A bulk donor with spin–orbit coupling along one axis, in a Zeeman field

In effective atomic units, H = ½p² + σ_yp_z − 0.05σ_z − 1/r, with Pauli matrices σ. Enclose E, the lowest level with L_z = m = 0 and even parity under z → −z combined with σ_z, in the 3D continuum.

Bounds, including intermediate ones, are rounded outwards (lower ones down, upper ones up). Gaps and percentages come from the printed numbers.

Without the attraction, H₀ has the lowest band ½p² − √(p_z² + 0.05²). At its minimum the spin makes an angle with the field whose cosine is 0.05, and the energy is E₀ = −1²/2 − 0.05²/2 = −0.50125.

Absorbing the coupling into a matrix gauge field costs at most 1/2, so the diamagnetic inequality gives E ≥ −0.5 − 0.5 − 0.05 = −1.05. Giving 0.245p² to the attraction puts its lowest level in this sector, n = 1, at −0.5/0.49. Then the band of H₀ − 0.245p² starts at −1²/1.02 − 0.51·0.05²/2 ≥ −0.9811. Together, E ≥ −2.0016. From above, the trial function e^(−λr) with nℓ, spin = 1s, ↑ has ⟨H⟩ = 0.5λ² − λ − 0.05, and λ = 1 gives E ≤ −0.55.

To prove E ≥ ε, show that H − ε has no negative eigenvalue. For a share t of the kinetic energy, write H − ε = [t(p² + λ²)/2 − 1/r] + W. The bracket is diagonal in the Sturmians, which are Coulomb functions with the common exponent λ and ⟨1/r⟩ = 1. Its entries are tλn − 1, with n = radial nodes + ℓ + 1, so only the first few are negative. If W ≥ 0, then W ≥ WP(PWP)⁻¹PW for any projector P (Aronszajn), and with P on a few Sturmians that leaves a finite matrix. For one function φ, with w = ⟨s, Wφ⟩ on each Sturmian s, the determinant changes sign, so that one negative eigenvalue is lifted, if ⟨φ, Wφ⟩ + Σw²/(tλn − 1) < 0. Sturmians left out of a table have w = 0.

Take t = 0.36, λ = 1.8 and ε = −1.37. Then the band of H₀ − 0.18p² starts at −1²/1.28 − 0.64·0.05²/2 = −0.78205. That is at least ε + tλ²/2 = −0.7868, so W ≥ 0. For the single Sturmian φ with nℓ, spin = 1s, ↑,
  Wφ = [1.152/r − 0.25 + σ_yp_z − 0.05σ_z]φ.
The table has each operator's element between s and φ at λ = 1. By scaling, w is their sum with the weights −0.25/1.8 ≈ −0.13889, 1 and −0.05/1.8 ≈ −0.027778, plus 1.152 for s = φ.
s (nℓ, spin) | overlap | σ_yp_z | σ_z | w | tλn − 1 | w²/(tλn − 1)
1s, ↑ | 1 | 0 | 1 | 0.9853 | −0.352 | −2.758
2s, ↑ | −√2/2 | 0 | −√2/2 | 0.1179 | 0.296 | 0.04696
2p, ↓ | 0 | −√2/2 | 0 | −0.7071 | 0.296 | 1.689
The last column and ⟨φ, Wφ⟩ = 0.9853 add up to −0.037 < 0. That lifts the bracket's only negative entry, so E ≥ −1.37.

Now P takes all Sturmians with n ≤ N. The upper bound is Rayleigh–Ritz's in the same shells, with its own λ, and both are checked in interval arithmetic.
N | functions | λ | t | lower | upper | gap/binding | seconds, given λ
1 | 1 | 1.6 | 0.4 | −1.40 | −0.55 | 1.7 | 0.009
2 | 3 | 1.5 | 0.33 | −1.15 | −0.88 | 0.53 | 0.009
3 | 6 | 1.4 | 0.32 | −1.051 | −0.977 | 0.14 | 0.009
5 | 15 | 1.4 | 0.3 | −1.0162 | −1.0115 | 0.0092 | 0.009
7 | 28 | 1.4 | 0.3 | −1.014045 | −1.01381 | 4.6e-4 | 0.01
10 | 55 | 1.4 | 0.3 | −1.01394929 | −1.0139472 | 4.1e-6 | 0.01
14 | 105 | 1.4 | 0.3 | −1.0139485276 | −1.0139485245 | 6.0e-9 | 0.02
λ and t are only roughly tuned in each row, so a row can do worse than an earlier bound. The binding energy obeys 0.5126985245 ≤ E₀ − E ≤ 0.5126985276, and relative gaps use its lower end. The earlier lower bounds fall short of the best upper one by 7.0% (diamagnetic inequality), 193% (shared kinetic energy) and 69% (one-function projection).

Perturbation theory from −1/2 adds −0.05 at first order, and −0.5 (ℓ = 1) at second order. Its total, −1.0500, is below the best lower bound by 7.0% of the binding energy.

Keeping only the lowest angular momenta, at N = 7 and the same λ, with t searched afresh:
max ℓ | its weight in ψ at N = 14 (uncertified) | lower | upper
0 | 0.5336 | −1.38 | −0.54
1 | 0.3165 | −1.14 | −0.89
2 | 0.1127 | −1.050 | −0.983
3 | 0.0281 | −1.0222 | −1.0064
4 | 0.0071 | −1.0157 | −1.0121

The best Ritz function's moments (uncertified), with the first trial's in brackets, are ⟨1/r⟩ ≈ 1.02 (1.00), ⟨r⟩ ≈ 1.46 (1.50), ⟨σ_yp_z⟩ ≈ −0.973 (0) and ⟨σ_z⟩ ≈ 0.308 (1.00).

Varying the Zeeman field:
Zeeman field | E₀ | binding at least | at most
0 | −0.5 | 0.49999 | 0.50001
0.025 | −0.5003 | 0.50630 | 0.50631
0.05 | −0.50125 | 0.51269 | 0.51270
0.1 | −0.505 | 0.52572 | 0.52573
0.2 | −0.52 | 0.55231 | 0.55232

The sector's lowest level of H + gσ_z is concave in g, and its slope is the mean ⟨σ_z⟩. So the chords between lower bounds at ±g and E ≤ −1.0139485245 enclose that mean.
g | lower at g | lower at −g | mean ≥ | ≤
0.01 | −1.0109289544 | −1.0170814893 | 0.301 | 0.314
0.002 | −1.0133355156 | −1.0145660753 | 0.3065 | 0.3088
0.0002 | −1.0138870222 | −1.0140100784 | 0.30751 | 0.30777